Consistent marginals for the spin-1 XXZ chain with single-ion anisotropy

Each site n ∈ ℤ has a spin Sₙ of length 1 (ħ = 1), and

H = Σₙ [SˣₙSˣₙ₊₁ + SʸₙSʸₙ₊₁ + 0.5 SᶻₙSᶻₙ₊₁ + 0.25 (Sᶻₙ)²].

Bound the ground-state energy per site, e, by requiring a cluster's density matrix to look translation invariant.

Gaps and percentages come from the printed, rounded numbers.

On S₁S₂S₃, sharing each term equally among its copies gives

K = (1/2) (Sˣ₁Sˣ₂ + Sʸ₁Sʸ₂ + Sˣ₂Sˣ₃ + Sʸ₂Sʸ₃) + (1/4) (Sᶻ₁Sᶻ₂ + Sᶻ₂Sᶻ₃) + (1/12) [(Sᶻ₁)² + (Sᶻ₂)² + (Sᶻ₃)²],

whose translates add up to H. The sectors of K begin at −1.2428 for total Sᶻ = 0 (7 states), −1.106 for ±1 (6), −0.426 for ±2 (3) and 0.75 for ±3 (1). The lowest is a root of 72λ³ − 6λ² − 109λ + 12. So e ≥ −1.2428 (bounds are verified and rounded outwards). Averaged over translations, the true state has the same reduced density matrix (marginal) on S₁S₂ and S₂S₃, and minimizing ⟨K⟩ under that condition raises the bound to −1.2153. To see what matters, each row below requires one more operator to have the same mean on all its copies in the cluster. Each was picked for its gain and simplicity, from up to 13 tried at that step.

operator | copies' means in the previous optimal density matrix | e ≥ | part of the full gain so far
(Sᶻₙ)² | 0.40, 0.53, 0.40 | −1.2153 | 100%

The multipliers of these conditions add terms that cancel between translates. Rounded, they give the certificate

K′ = 0.5 (Sˣ₁Sˣ₂ + Sʸ₁Sʸ₂) + 0.5 (Sˣ₂Sˣ₃ + Sʸ₂Sʸ₃) + 0.25 Sᶻ₁Sᶻ₂ + 0.25 Sᶻ₂Sᶻ₃ − 0.1 (Sᶻ₁)² + 0.45 (Sᶻ₂)² − 0.1 (Sᶻ₃)².

On |1, 0, −1⟩, |1, −1, 0⟩, |0, 1, −1⟩, |0, 0, 0⟩, |0, −1, 1⟩, |−1, 1, 0⟩, |−1, 0, 1⟩ the matrix is [[−0.2, 0.5, 0.5, 0, 0, 0, 0], [0.5, 0.1, 0, 0.5, 0, 0, 0], [0.5, 0, 0.1, 0.5, 0, 0, 0], [0, 0.5, 0.5, 0, 0.5, 0.5, 0], [0, 0, 0, 0.5, 0.1, 0, 0.5], [0, 0, 0, 0.5, 0, 0.1, 0.5], [0, 0, 0, 0, 0.5, 0.5, −0.2]]. The sectors of K′ begin at −1.215303 for total Sᶻ = 0, −1.148 for ±1, −0.612 for ±2 and 0.75 for ±3. The lowest is a root of 50λ³ + 5λ² − 76λ − 10. So e ≥ −1.2154. The last row's −1.2153 uses the multipliers before rounding, in a separate certificate.

On S₁…S₄, equal shares give −1.2082, and equal marginals on S₁S₂S₃ and S₂S₃S₄ give −1.1716.

operator | copies' means in the previous optimal density matrix | e ≥ | part of the full gain so far
SˣₙSˣₙ₊₁ + SʸₙSʸₙ₊₁ | −1.28, −0.99, −1.28 | −1.1805 | 76%
(Sᶻₙ)² | 0.40, 0.51, 0.51, 0.40 | −1.1716 | 100%

Rounded, the multipliers of these conditions give

K″ = 0.2 (Sˣ₁Sˣ₂ + Sʸ₁Sʸ₂) + 0.6 (Sˣ₂Sˣ₃ + Sʸ₂Sʸ₃) + 0.2 (Sˣ₃Sˣ₄ + Sʸ₃Sʸ₄) + 0.2 Sᶻ₁Sᶻ₂ + 0.1 Sᶻ₂Sᶻ₃ + 0.2 Sᶻ₃Sᶻ₄ + 0.125 (Sᶻ₂)² + 0.125 (Sᶻ₃)².

The lowest sectors of K″ begin at −1.17162 for total Sᶻ = 0, −1.118 for ±1 and −0.907 for ±2. So e ≥ −1.1717. The last row's −1.1716 uses the multipliers before rounding, in a separate certificate.

Matrix-product states of bond dimension χ give e ≤ −1.073 (χ = 2), −1.089 (χ = 4), −1.094 (χ = 8) and −1.095 (χ = 16 to 32). The best product state found has −0.879, so the correlation energy is about 0.216. The table's three lower bounds impose no condition, equal means for the terms of H, and equal marginals. The gap from the third to −1.095 is given relative to the correlation energy.

cluster | states | no condition | terms of H | marginals | gap | time
S₁S₂ | 9 | −1.545 | −1.545 | −1.545 | 208% | 0.4 s
S₁S₂S₃ | 27 | −1.2428 | −1.2153 | −1.2153 | 56% | 0.05 s
S₁…S₄ | 81 | −1.2082 | −1.1716 | −1.1716 | 35% | 0.09 s
S₁…S₅ | 243 | −1.173 | −1.141 | −1.140 | 21% | 0.2 s

Hence −1.140 ≤ e ≤ −1.095. The lower bound comes from the marginals on S₁…S₅, by a separate certificate that is not printed. On S₁…S₅, operators outside H close 2% of the gap left at −1.141.

uncertified mean | optimum on 3 spins | on 5 | trial state
SˣₙSˣₙ₊₁ + SʸₙSʸₙ₊₁ | −1.215 | −1.143 | −1.105
SᶻₙSᶻₙ₊₁ | −0.230 | −0.238 | −0.230
(Sᶻₙ)² | 0.459 | 0.489 | 0.498

The optimum has entropy under 0.01 bits on S₁S₂S₃ but 1.45 on S₁S₂, a drop that no translation-invariant state can have. On S₁…S₅ the drop is 1.5 bits.

With coefficient g on O = (Sᶻₙ)², equal marginals within S₁…S₅ and freshly optimized trial states with χ ≤ 16 give:

g | e ≥ | e ≤ | product state | gap | ⟨O⟩ at the optimum | in the trial state
0.125 | −1.203 | −1.158 | −0.938 | 20% | 0.507 | 0.518
0.25 | −1.140 | −1.095 | −0.879 | 21% | 0.489 | 0.498
0.375 | −1.080 | −1.034 | −0.821 | 22% | 0.471 | 0.478
0.5 | −1.023 | −0.975 | −0.766 | 23% | 0.453 | 0.458
0.75 | −0.914 | −0.866 | −0.660 | 23% | 0.415 | 0.418